Two electrons in BeH₂⁴⁺, with neighbouring nuclei 0.6 bohr apart

Nuclei of charges 4, 1 and 1 are fixed in that order on a line, 0.6 bohr apart. In atomic units and in the continuum, an electron has h = −∇²/2 − Σ Zₖ/rₖ. Bound the lowest level E of H = h₁ + h₂ + 1/r₁₂.

Final and intermediate bounds are rounded outwards (lower ones down, upper ones up). Gaps come from the printed bounds.

1. The united atom. Sharing the kinetic energy and the repulsion as 2/3, 1/6, 1/6 makes H an average of ions of charge 6. Their bare ground state has ⟨r₁₂⟩ = 35/96, so Bazley's projection gives E ≥ −36 + min(96/35, 27/2) = −1164/35 ≥ −33.26.

2. The two lowest levels e₁ and e₂ of h. With K = (κ² − ∇²)/2, each 1/rₖ is K/κ on e^(−κrₖ) and at most K/(2κ) on its K-orthogonal complement (Coulomb Sturmians). In K's inner product their normalized overlap is S = (1 + κd)e^(−κd) at distance d. So h's nth level is at least −κ²/2 if Σ Zₖ + λₙ ≤ 2κ, where λₙ is the nth largest eigenvalue of SₖₗZₗ.
At κ = 5.03, S is at most 0.1965 (d = 0.6) and 0.0169 (d = 1.2), and λ₁ is at most the largest row sum with the weights 1, 0.26, 0.039:
nucleus 1: 4 + 0.26·0.1965 + 0.039·0.0169 ≤ 4.052
nucleus 2: 1 + (4.039·0.1965)/0.26 ≤ 4.053
nucleus 3: 1 + (0.26·0.1965 + 4·0.0169)/0.039 ≤ 4.044
As 6 + 4.053 ≤ 2·5.03, e₁ ≥ −5.03²/2 ≥ −12.66.
At κ = 3.68, S, rounded up by less than 0.001, is 0.353 and 0.066, and by interlacing λ₂ is at most the largest absolute row sum after removing nucleus 1:
nuclei 2 and 3: 1 + 0.353 = 1.353
As 6 + 1.353 ≤ 2·3.68, e₂ ≥ −6.78. Without repulsion, E ≥ −2·12.66 = −25.32.

3. Projecting on the unknown orbital. With Δ = e₂ − e₁, the dipole sum rule limits each coordinate's variance in h's ground state to 1/(2Δ), so ⟨r₁₂⟩ ≤ √(3/Δ) for two electrons in it. Bazley's bound 2e₁ + min(√(Δ/3), Δ) rises with both levels, so their lower bounds may stand in.
E ≥ −2·12.66 + min(√(5.88/3), 5.88) = −23.92.

4. A trial state. Put both electrons in e^(−s) at nucleus 1, with s = 3.7r. Its kinetic energy is (1/2)·3.7², its self-repulsion is (5/8)·3.7, and its potential is 3.7·v(s), with v = 1/s − (1/s + 1)e^(−2s).
Charge 4 at the centre: v = 1.
Charge 1 at distance 0.6: s = 2.22 and v ≥ 0.43334.
Charge 1 at distance 1.2: s = 4.44 and v ≥ 0.22505.
So E ≤ 3.7² − 7.4·(4 + 0.43334 + 0.22505) + (5/8)·3.7 ≤ −18.46.

Result: −23.92 ≤ E ≤ −18.46. Relative to the trial state's total binding, 18.46, the gaps are 80.2% (united atom), 37.2% (no repulsion) and 29.6% (sum rule). A Gaussian basis gives e₁ ≈ −10.54 and e₂ ≈ −4.94 (uncertified), with which step 3 would give −19.71.

Second case. Nuclei of charges 4, 1 and 1 are fixed in that order on a line, 0.8 bohr apart.

1. The united atom. As in the last case.

2. The two lowest levels e₁ and e₂ of h.
At κ = 5.02, S is at most 0.0905 (d = 0.8) and 0.0030 (d = 1.6), and λ₁ is at most the largest row sum with the weights 1, 0.12, 0.01:
nucleus 1: 4 + 0.12·0.0905 + 0.01·0.0030 ≤ 4.011
nucleus 2: 1 + (4.01·0.0905)/0.12 ≤ 4.025
nucleus 3: 1 + (0.12·0.0905 + 4·0.0030)/0.01 = 3.286
As 6 + 4.025 ≤ 2·5.02, e₁ ≥ −5.02²/2 ≥ −12.61.
At κ = 3.61, S, rounded up by less than 0.001, is 0.217 and 0.022, and by interlacing λ₂ is at most the largest absolute row sum after removing nucleus 1:
nuclei 2 and 3: 1 + 0.217 = 1.217
As 6 + 1.217 ≤ 2·3.61, e₂ ≥ −6.52. Without repulsion, E ≥ −2·12.61 = −25.22.

3. Projecting on the unknown orbital.
E ≥ −2·12.61 + min(√(6.09/3), 6.09) ≥ −23.80.

4. A trial state. Put both electrons in e^(−s) at nucleus 1, with s = 3.7r. Its kinetic energy is (1/2)·3.7², its self-repulsion is (5/8)·3.7, and its potential is 3.7·v(s), with v = 1/s − (1/s + 1)e^(−2s).
Charge 4 at the centre: v = 1.
Charge 1 at distance 0.8: s = 2.96 and v ≥ 0.33424.
Charge 1 at distance 1.6: s = 5.92 and v ≥ 0.16891.
So E ≤ 3.7² − 7.4·(4 + 0.33424 + 0.16891) + (5/8)·3.7 ≤ −17.32.

Result: −23.80 ≤ E ≤ −17.32. Relative to the trial state's total binding, 17.32, the gaps are 92.0% (united atom), 45.6% (no repulsion) and 37.4% (sum rule). A Gaussian basis gives e₁ ≈ −9.90 and e₂ ≈ −4.61 (uncertified), with which step 3 would give −18.47.

Third case. Nuclei of charges 4, 1 and 1 are fixed in that order on a line, 1.4 bohr apart.

1. The united atom. As in the last case.

2. The two lowest levels e₁ and e₂ of h.
At κ = 5.01, S is at most 0.0073 (d = 1.4) and 0.0001 (d = 2.8), and λ₁ is at most the largest row sum with the weights 1, 0.01, 0.01:
nucleus 1: 4 + 0.01·0.0073 + 0.01·0.0001 ≤ 4.001
nucleus 2: 1 + (4.01·0.0073)/0.01 ≤ 3.928
nucleus 3: 1 + (0.01·0.0073 + 4·0.0001)/0.01 ≤ 1.048
As 6 + 4.001 ≤ 2·5.01, e₁ ≥ −5.01²/2 ≥ −12.56.
At κ = 3.53, S, rounded up by less than 0.001, is 0.043 and 0.001, and by interlacing λ₂ is at most the largest absolute row sum after removing nucleus 1:
nuclei 2 and 3: 1 + 0.043 = 1.043
As 6 + 1.043 ≤ 2·3.53, e₂ ≥ −6.24. Without repulsion, E ≥ −2·12.56 = −25.12.

3. Projecting on the unknown orbital.
E ≥ −2·12.56 + min(√(6.32/3), 6.32) ≥ −23.67.

4. A trial state. Put both electrons in e^(−s) at nucleus 1, with s = 3.7r. Its kinetic energy is (1/2)·3.7², its self-repulsion is (5/8)·3.7, and its potential is 3.7·v(s), with v = 1/s − (1/s + 1)e^(−2s).
Charge 4 at the centre: v = 1.
Charge 1 at distance 1.4: s = 5.18 and v ≥ 0.19301.
Charge 1 at distance 2.8: s = 10.36 and v ≥ 0.096525.
So E ≤ 3.7² − 7.4·(4 + 0.19301 + 0.096525) + (5/8)·3.7 ≤ −15.74.

Result: −23.67 ≤ E ≤ −15.74. Relative to the trial state's total binding, 15.74, the gaps are 111% (united atom), 59.6% (no repulsion) and 50.4% (sum rule). A Gaussian basis gives e₁ ≈ −9.08 and e₂ ≈ −3.73 (uncertified), with which step 3 would give −16.82.